Delsarte–Yudin bounds for 15 pure states on ℂP² with the softened repulsion 1/(r² + 0.2)²

N = 15 pure states of a system with 3 levels act as classical particles. Unit vectors x and y have the distance r = √(1 − |⟨x,y⟩|²). The energy E sums 1/(r² + 0.2)² over all 105 pairs, and E₀ is its minimum.

Bounds are rounded outwards (lower ones down, upper ones up). Gaps come from the printed bounds.

With t = |⟨x,y⟩|², a pair has f(t) = 1/(1.2 − t)². The zonal polynomials of ℂP² are P₁ = (3t − 1)/2, P₂ = (10t² − 8t + 1)/3, P₃ = (35t³ − 45t² + 15t − 1)/4, P₄ = (126t⁴ − 224t³ + 126t² − 24t + 1)/5, … By the addition theorem, each structure factor S_k = 1 + (2/15) Σ_pairs P_k(t) is a sum of squares. For h = Σ c_k P_k,
E = 112.5 c₀ − 7.5 h(1) + Σ_pairs (f − h) + 7.5 Σ_(k≥1) c_k S_k,
so E₀ ≥ 112.5 c₀ − 7.5 h(1) if h ≤ f and c₁, c₂, … ≥ 0.

Where should h touch f? The uniform moments are ⟨t^j⟩ = 1/3, 1/6, 1/10, … If S₁ to S_m vanished, a particle's 14 partners would have Σ t^j = 15⟨t^j⟩ − 1 = 4, 3/2, 1/2, … up to j = m. Rule m, the Gauss or Radau quadrature for these sums, puts w partners at each root t of a polynomial. As f's derivatives are nonnegative, its Hermite interpolant there is an h ≤ f. Each has c_k ≥ 0, and proves E₀ ≥ 7.5 Σ w f. The last column is the rule's own 1 + Σ w P_(m+1)(t), which no real configuration can make negative. All entries are calculated from the unrounded t and w.
m | polynomial | t (w) | f(t) | lower bound | S_(m+1)
1 | 7t − 2 | 2/7 (14) | 1.196 | 125.6 | −1.2
2 | t(8t − 3) | 0 (3.33), 3/8 (10.67) | 0.6944, 1.469 | 134.90 | 0.55
At m = 3, 20t² − 4t − 1 has a root outside (0, 1). Rule 2 has S₄ = 2.5, S₅ = −0.073, S₆ = 1.2, S₇ = 1.0, S₈ = 1.4.

For an explicit h of degree 2, round the nodes to 0, 0.4, 0.4 (doubled where h is tangent). Calculated unrounded and shown to 4 decimals, f's divided differences are
order 0: 0.6944, 1.5625, 1.5625
order 1: 2.1701, 3.9063
order 2: 4.3403
h = 0.6944 + 2.1701t + 4.3403t(t − 0.4)
= 0.6944 + 0.434t + 4.3403t²
= 1.5625 + 2.6042 P₁ + 1.3021 P₂.
Here f − h = t(t − 0.4)² f⁽³⁾(ξ)/6 ≥ 0, h(1) = 5.4688 and E₀ ≥ 134.7.

Rule 2 violates S₅ ≥ 0. Linear programs go further, with h ≤ f proved in interval arithmetic.
degree | k > 2 held at S_k ≈ 0 | nearest shells t (w) with w ≥ 0.01, uncertified | lower bound | next S_k ≤ −0.002 (k ≤ 14) | seconds
5 | 5 | 0.004 (3.4), 0.376 (10.6) | 134.95 | – | 0.05

The best of 1000 numerical descents has, numerically, 3 kinds of site (6 + 6 + 3), with t from 2×10⁻⁵ to 0.450. Its verified energy gives 134.95 ≤ E₀ ≤ 136.18. Random positions average 201.27, so the correlation energy (the amount that the upper bound saves) is 65.09. Relative to the correlation energy, the gap is 16% at degree 1, 2.0% at 2 and 1.9% at 5.

Of the remaining gap of 1.23, Σ (f − h) supplies 37.1% (all shares are uncertified, and from unrounded values). Here the trial's pairs are assigned to the relaxed optimum's nearest shell in t:
r | partners, relaxed | partners, trial | share of gap
0.790 | 10.6 | 10 | 27.4%
0.998 | 3.40 | 4 | 9.7%
The S_k supply 62.9%. Forbidding P_k at degree 5 adds the last column to the relative gap. A 0 means zero within the solvers' tolerance.
k | c_k | relaxed S_k | trial S_k | share of gap | loss
1 | 2.47 | 0 | 0.00083 | 1.3% | 84%
2 | 1.18 | 0 | 0.054 | 39.5% | 14%
3 | 0 | 0.56 | 0.63 | 0% | 0
4 | 0 | 2.5 | 2.2 | 0% | 0
5 | 0.105 | 0 | 0.34 | 22.1% | 0.087%

No slack term can exceed the gap, so a ground state has every r ≥ 0.52 (by interval bounds on the last f − h; the trial's least is 0.742) and S₁ ≤ 1.23/(7.5c₁) ≤ 0.067.